Squares of differential operators for a quartic dispersion

(a) On the line, with p = −i d/dx, let H = p⁴ + (1/2)px²p + 6p² + x⁴. Enclose E₀, the infimum of ⟨H⟩.
(b) As in (a), with H = p⁴ + (1/2)px²p + 6p² + 3x⁴.
(c) As in (a), with H = p⁴ + (1/2)px²p + 6p² + 4x⁴.

Bounds are rounded outwards (lower ones down, upper ones up). Gaps and percentages come from the rounded numbers as printed.

(a) H is real, so take ψ real. Products are reduced by parts: ∫fψψ′ = −½∫f′ψ², ∫fψ′ψ″ = −½∫f′ψ′² and ∫fψψ″ = ∫(½f″ψ² − fψ′²).

The squares
  ‖ψ″ − (1/4)x²ψ + (2/5)ψ‖² = ⟨p⁴ + (1/2)px²p − (4/5)p² + (1/16)x⁴ − (1/5)x² − 17/50⟩
  (15/16)‖x²ψ − (24/25)ψ‖² = ⟨(15/16)x⁴ − (9/5)x² + 108/125⟩
  (34/5)‖ψ′ + (9/17)xψ‖² = ⟨(34/5)p² + (162/85)x² − 18/5⟩
  (8/85)‖xψ‖² = ⟨(8/85)x²⟩
add up to ⟨H − 769/250⟩, so E₀ ≥ 769/250 = 3.076.

Mixing xψ′ into the squares does better:
  ‖ψ″ + x²ψ + (25/16)xψ′ + (3/8)ψ‖² = ⟨p⁴ + (113/256)px²p − (37/16)p² + x⁴ − (63/16)x² + 199/128⟩
  (15/256)‖xψ′ + (2/3)ψ‖² = ⟨(15/256)px²p − 5/384⟩
  (133/16)‖ψ′ + (13/19)xψ‖² = ⟨(133/16)p² + (1183/304)x² − 91/16⟩
  (7/152)‖xψ‖² = ⟨(7/152)x²⟩
These add up to ⟨H − 199/48⟩, so E₀ ≥ 199/48 > 4.145.

The state e^(−x²/3) has ⟨p⁴⟩ = 1/3, ⟨px²p⟩ = 3/4, ⟨p²⟩ = 1/3 and ⟨x⁴⟩ = 27/16, so E₀ ≤ 1/3 + 3/8 + 2 + 27/16 = 211/48 < 4.396.

The state (1 + x²/4)e^(−x²/2) has ⟨p⁴⟩ = 105/332, ⟨px²p⟩ = 273/332, ⟨p²⟩ = 55/166 and ⟨x⁴⟩ = 537/332, so E₀ ≤ 105/332 + 273/664 + 165/83 + 537/332 = 2877/664 < 4.333.

So 4.145 ≤ E₀ ≤ 4.333, a gap of 4.6% of the height above the least value of H's Weyl symbol (4.06). Numerically (uncertified) E₀ ≈ 4.3051. On the same scale the lower bounds 3.076 and 4.145 miss it by 30% and 3.9%, and the upper bounds 4.396 and 4.333 by 2.2% and 0.69%.

(b) The squares
  ‖ψ″ − (1/4)x²ψ + (2/3)ψ‖² = ⟨p⁴ + (1/2)px²p − (4/3)p² + (1/16)x⁴ − (1/3)x² − 1/18⟩
  (47/16)‖x²ψ − (88/141)ψ‖² = ⟨(47/16)x⁴ − (11/3)x² + 484/423⟩
  (22/3)‖ψ′ + (8/11)xψ‖² = ⟨(22/3)p² + (128/33)x² − 16/3⟩
  (4/33)‖xψ‖² = ⟨(4/33)x²⟩
add up to ⟨H − 399/94⟩, so E₀ ≥ 399/94 > 4.244.

Mixing xψ′ into the squares does better:
  ‖ψ″ + (17/10)x²ψ + (39/20)xψ′ + (3/5)ψ‖² = ⟨p⁴ + (161/400)px²p − (63/20)p² + (289/100)x⁴ − (1581/200)x² + 259/100⟩
  (11/100)‖x²ψ + (17/22)xψ′ − (7/11)ψ‖² = ⟨(289/4400)px²p + (11/100)x⁴ − (79/200)x² + 217/2200⟩
  (7/220)‖xψ′ + (15/14)ψ‖² = ⟨(7/220)px²p + 3/1232⟩
  (183/20)‖ψ′ + (58/61)xψ‖² = ⟨(183/20)p² + (2523/305)x² − 87/10⟩
  (17/610)‖xψ‖² = ⟨(17/610)x²⟩
These add up to ⟨H − 673/112⟩, so E₀ ≥ 673/112 > 6.008.

The state e^(−x²/2) has ⟨p⁴⟩ = 3/4, ⟨px²p⟩ = 3/4, ⟨p²⟩ = 1/2 and ⟨x⁴⟩ = 3/4, so E₀ ≤ 3/4 + 3/8 + 3 + 9/4 = 51/8 = 6.375.

The state (1 + 2x²/5)e^(−4x²/5) has ⟨p⁴⟩ = 336/415, ⟨px²p⟩ = 273/332, ⟨p²⟩ = 44/83 and ⟨x⁴⟩ = 13425/21248, so E₀ ≤ 336/415 + 273/664 + 264/83 + 40275/21248 < 6.297.

So 6.008 ≤ E₀ ≤ 6.297, a gap of 4.8% of the height above the least value of H's Weyl symbol (5.99). Numerically (uncertified) E₀ ≈ 6.2423. On the same scale the lower bounds 4.244 and 6.008 miss it by 33% and 3.9%, and the upper bounds 6.375 and 6.297 by 2.2% and 0.91%.

(c) The squares
  ‖ψ″ − (1/4)x²ψ + (3/4)ψ‖² = ⟨p⁴ + (1/2)px²p − (3/2)p² + (1/16)x⁴ − (3/8)x² + 1/16⟩
  (63/16)‖x²ψ − (11/21)ψ‖² = ⟨(63/16)x⁴ − (33/8)x² + 121/112⟩
  (15/2)‖ψ′ + (23/30)xψ‖² = ⟨(15/2)p² + (529/120)x² − 23/4⟩
  (11/120)‖xψ‖² = ⟨(11/120)x²⟩
add up to ⟨H − 129/28⟩, so E₀ ≥ 129/28 > 4.607.

Mixing xψ′ into the squares does better:
  ‖ψ″ + 2x²ψ + (21/10)xψ′ + (3/5)ψ‖² = ⟨p⁴ + (41/100)px²p − (33/10)p² + 4x⁴ − (51/5)x² + 31/10⟩
  (9/100)‖xψ′ + (4/9)ψ‖² = ⟨(9/100)px²p − 1/45⟩
  (93/10)‖ψ′ + (97/93)xψ‖² = ⟨(93/10)p² + (9409/930)x² − 97/10⟩
  (77/930)‖xψ‖² = ⟨(77/930)x²⟩
These add up to ⟨H − 298/45⟩, so E₀ ≥ 298/45 > 6.622.

The state e^(−x²/2) has ⟨p⁴⟩ = 3/4, ⟨px²p⟩ = 3/4, ⟨p²⟩ = 1/2 and ⟨x⁴⟩ = 3/4, so E₀ ≤ 3/4 + 3/8 + 3 + 3 = 57/8 = 7.125.

The state (1 + x²/2)e^(−7x²/8) has ⟨p⁴⟩ = 637/704, ⟨px²p⟩ = 37/44, ⟨p²⟩ = 49/88 and ⟨x⁴⟩ = 4/7, so E₀ ≤ 637/704 + 37/88 + 147/44 + 16/7 = 34259/4928 < 6.952.

So 6.622 ≤ E₀ ≤ 6.952, a gap of 5.0% of the height above the least value of H's Weyl symbol (6.65). Numerically (uncertified) E₀ ≈ 6.9034. On the same scale the lower bounds 4.607 and 6.622 miss it by 35% and 4.2%, and the upper bounds 7.125 and 6.952 by 3.3% and 0.73%.